Barta's bound for the XY model on a polyhedron of 16 triangles and 4 quadrilaterals

For 14 spins 1/2, H = Σ (−SᵢˣSⱼˣ − SᵢʸSⱼʸ) over 32 bonds: the path 1–2–…–14, 1–5, 1–6, 1–7, 2–5, 2–7, 3–5, 3–7, 4–7, 4–10, 5–11, 6–13, 8–10, 8–13, 9–13, 9–14, 10–12, 10–14, 11–13, 12–14. Bound the lowest energy E with total Sᶻ = 0, and the step from E to the lowest energy with Sᶻ = 1.

Bounds are rounded outwards (lower ones down, upper ones up) unless marked “about”, and the stars' minima are rounded down. Errors and the step's range come from the printed bounds.

Every exchange element is −1/2, though the graph has odd loops, so E ≥ min Hψ/ψ for any ψ > 0 on the 3432 configurations with 7 spins down. If a counts antiparallel bonds, ψ = 1 has Hψ/ψ = −0.5a. As a is at most 24 and averages 32×2×7×7/(14×13) = 224/13, −12 ≤ E ≤ −8.615.

Take ψ = tᵃ with t = 1.1. Exchanging an antiparallel bond's spins adds −½t^(the change in a) to the diagonal energy. The worst configuration at each a:
a | configurations | down spins of the worst | Hψ/ψ
24 | 12 | {2,4,6,8,9,11,12} | −½(2 + 6t⁻² + 14t⁻⁴ + 2t⁻⁶) ≥ −8.825
22 | 104 | {3,5,6,7,9,10,12} | −½(t² + 4 + 14t⁻² + 3t⁻⁴) ≥ −9.415
20 | 690 | {2,4,5,6,9,10,12} | −½(2t² + 12 + 6t⁻²) ≥ −9.690
18 | 1104 | {1,3,5,8,9,10,11} | −½(9t² + 6 + 3t⁻²) ≥ −9.685
16 | 996 | {1,2,5,8,9,10,11} | −½(16t²) ≥ −9.680
14 | 376 | {1,4,6…10} | −½(5t⁴ + 9t²) ≥ −9.106
12 | 108 | {2,3,4,7,8,9,10} | −½(2t⁶ + 6t⁴ + 4t²) ≥ −8.584
10 | 32 | {1,3…8} | −½(3t⁶ + 4t² + 3) ≥ −6.578
8 | 8 | {1…5,7,8} | −½(2t⁶ + 2t⁴ + 4t²) ≥ −5.656
4 | 2 | {1…7} | −½(4t⁸) ≥ −4.288
So E ≥ −9.690. Raising t worsens the row a = 18, and lowering it a = 20. Numerically, those values of a hold 36% and 36% of the true state's weight.

For comparison, a star of d bonds with Sᶻ = m has its lowest level at −Δ/4 − ½√((d+1)²/4 + (Δ² − 1)m²) if |m| ≤ (d − 1)/2, where Δ = 0 is the zz coupling. Its polarized states, at Δd/4, lie higher. H is half the sum of the stars of 4 and 6 bonds around every site, with the minima −½√(2.5² − 1×0.5²) and −½√(3.5² − 1×0.5²), so E ≥ ½(−10×1.225 − 4×1.733) = −9.591.

The eigenvector certifies −9.03235 ≤ E ≤ −9.03234. Barta's and Rayleigh's bounds, each optimized, with parameters counted after symmetry and errors relative to that upper end:
  tᵃ (1 parameter): −9.689 (7.3%) and −8.943 (0.99%)
  a factor per bond (6 parameters): −9.478 (4.9%) and −8.969 (0.70%)
  + pairs at distance 2 (16 parameters, 0.2 s): −9.149 (1.3%) and −9.0312 (0.013%)
  + all pairs (18 parameters): −9.138 (1.2%) and −9.03139 (0.011%)
Rayleigh's best t is about 1.122, and at its unrounded value Barta's bound is about −10.1.

With 6 spins down, such functions give [−8.995, −8.8493]. So by them alone the step lies between −8.995 + 9.03139 = 0.03639 and −8.8493 + 9.138 = 0.2887. That sector's eigenvector certifies [−8.85119, −8.85118], and the two eigenvectors narrow the difference to [0.18115, 0.18117].